Thermal correlation of the spin-½ XY ferromagnet in a field on the CdSO₄ net at T = 8

The infinite CdSO₄ net has sites A and B in each cell (x,y,z). The bonds are A–A(0,1,0), A–B, A–B(0,0,−1), B–B(1,0,0) and their translates, where a bare letter means cell 0. Each site has Pauli matrices X, Y, Z, and H is the sum of −XᵢXⱼ − YᵢYⱼ over bonds and −Zᵢ over sites. Bound ⟨X₁X₂⟩, where spin 1 is on A and spin 2 is on A(0,1,0), in any equilibrium state at temperature T = 8 that has all of H's symmetries.

Bounds are rounded outwards (lower ones down, upper ones up), unless marked "about". Gaps come from the printed numbers.

In equilibrium no local operator a can lower the free energy, which gives the energy–entropy balance ⟨a†[H,a]⟩/T ≥ ⟨a†a⟩ ln(⟨a†a⟩/⟨aa†⟩). The right side is convex, and so at least its tangent (1 + t)⟨a†a⟩ − c⟨aa†⟩ whenever c ≥ eᵗ.

Number the nearby sites 3 = A(0,−1,0), 4 = B, 5 = B(0,0,−1), 6 = A(0,2,0), 7 = B(0,1,0), 8 = B(0,1,−1). Then [H, X₁] = 2iZ₁Y₂ + 2iZ₁Y₃ + 2iZ₁Y₄ + 2iZ₁Y₅ − 2iY₁ and [H, Z₁] = 2iY₁X₂ + 2iY₁X₃ − 2iX₁Y₂ − 2iX₁Y₃ + 2iY₁X₄ − 2iX₁Y₄ + 2iY₁X₅ − 2iX₁Y₅, and so on. Symmetry, with complex conjugation, reduces the averages needed below to m₁ = ⟨X₁X₂⟩, m₂ = ⟨Z₁Z₂⟩, m₃ = ⟨X₁X₄⟩, m₄ = ⟨X₂X₃⟩ and m₅ = ⟨X₂X₄⟩. Each inequality is scaled to whole numbers.

For a lower bound:
a = Z₂ − iX₁Y₂ + iY₁X₂ − Z₁ has ⟨a†a⟩ = 4 − 8m₁ − 4m₂, ⟨aa†⟩ = 4 + 8m₁ − 4m₂ and ⟨a†[H,a]⟩ = −16 + 48m₁ + 16m₂ + 32m₃ − 16m₄ − 32m₅, and with t = 1/2, c = 5/3 gives −2 + 47m₁ + 2m₂ + 6m₃ − 3m₄ − 6m₅ ≥ 0.
a = Z₂ − iX₁Y₂ + iY₁X₂ − Z₁, again, with t = 1, c = 11/4 gives 1 + 44m₁ − m₂ + 4m₃ − 2m₄ − 4m₅ ≥ 0.
The positive operator (1 + X₂X₄)(1 − X₁X₄) gives 1 − m₁ − m₃ + m₅ ≥ 0.
Added with weights 1, 1, 10, these make 9 + 81m₁ + m₂ − 5m₄ ≥ 0. As no m exceeds 1 in size, m₁ ≥ −5/27, about −0.185.

For an upper bound:
a = Z₂ + iX₁Y₂ − iY₁X₂ − Z₁ has ⟨a†a⟩ = 4 + 8m₁ − 4m₂, ⟨aa†⟩ = 4 − 8m₁ − 4m₂ and ⟨a†[H,a]⟩ = 16 + 48m₁ − 16m₂ + 32m₃ + 16m₄ + 32m₅, and with t = 3/2, c = 9/2 gives 5 − 25m₁ − 5m₂ + 2m₃ + m₄ + 2m₅ ≥ 0.
a = X₂ + X₁ + iY₁Z₂ + iZ₁Y₂ has ⟨a†a⟩ = 4 + 8m₁ − 4m₂, ⟨aa†⟩ = 4 + 4m₂ and ⟨a†[H,a]⟩ = 8 + 32m₁ − 8m₂ + 32m₃ + 16m₄ + 32m₅, and with t = 3/2, c = 9/2 gives 9 − 16m₁ + 27m₂ + 4m₃ + 2m₄ + 4m₅ ≥ 0.
Added with weights 6, 1, these make 39 − 166m₁ − 3m₂ + 16m₃ + 8m₄ + 16m₅ ≥ 0. As no m exceeds 1 in size, m₁ ≤ 41/83, about 0.494.

Imposing this for every a on k connected sites, at 12 equally spaced t up to ±0.6875, with stationarity and positive density matrices on k + 1 sites, is a semidefinite program. Gaps are relative to the last interval's midpoint, 0.138.
k | shapes of k sites | unknown averages | m₁ ≥ | m₁ ≤ | gap | time
1 | 1 | 5 | −0.877 | 1.000 | 1360% | 0.05 s
2 | 2 | 21 | 0.027 | 0.273 | 178% | 0.2 s
3 | 3 | 160 | 0.060 | 0.216 | 113% | 3 s

At k = 3, the range is [−0.708, 0.708] without the balance inequalities, [0.050, 0.606] with only the negative t, [0.054, 0.217] with only the positive t, and [0.058, 0.233] with four t up to ±0.5625. Leaving out stationarity changes neither end by as much as 0.001. At other temperatures, with the t spaced to suit, it is [0.027, 0.035] at T = 32, [0.047, 0.080] at T = 16, [0.032, 0.598] at T = 4 and [−0.052, 0.680] at T = 2.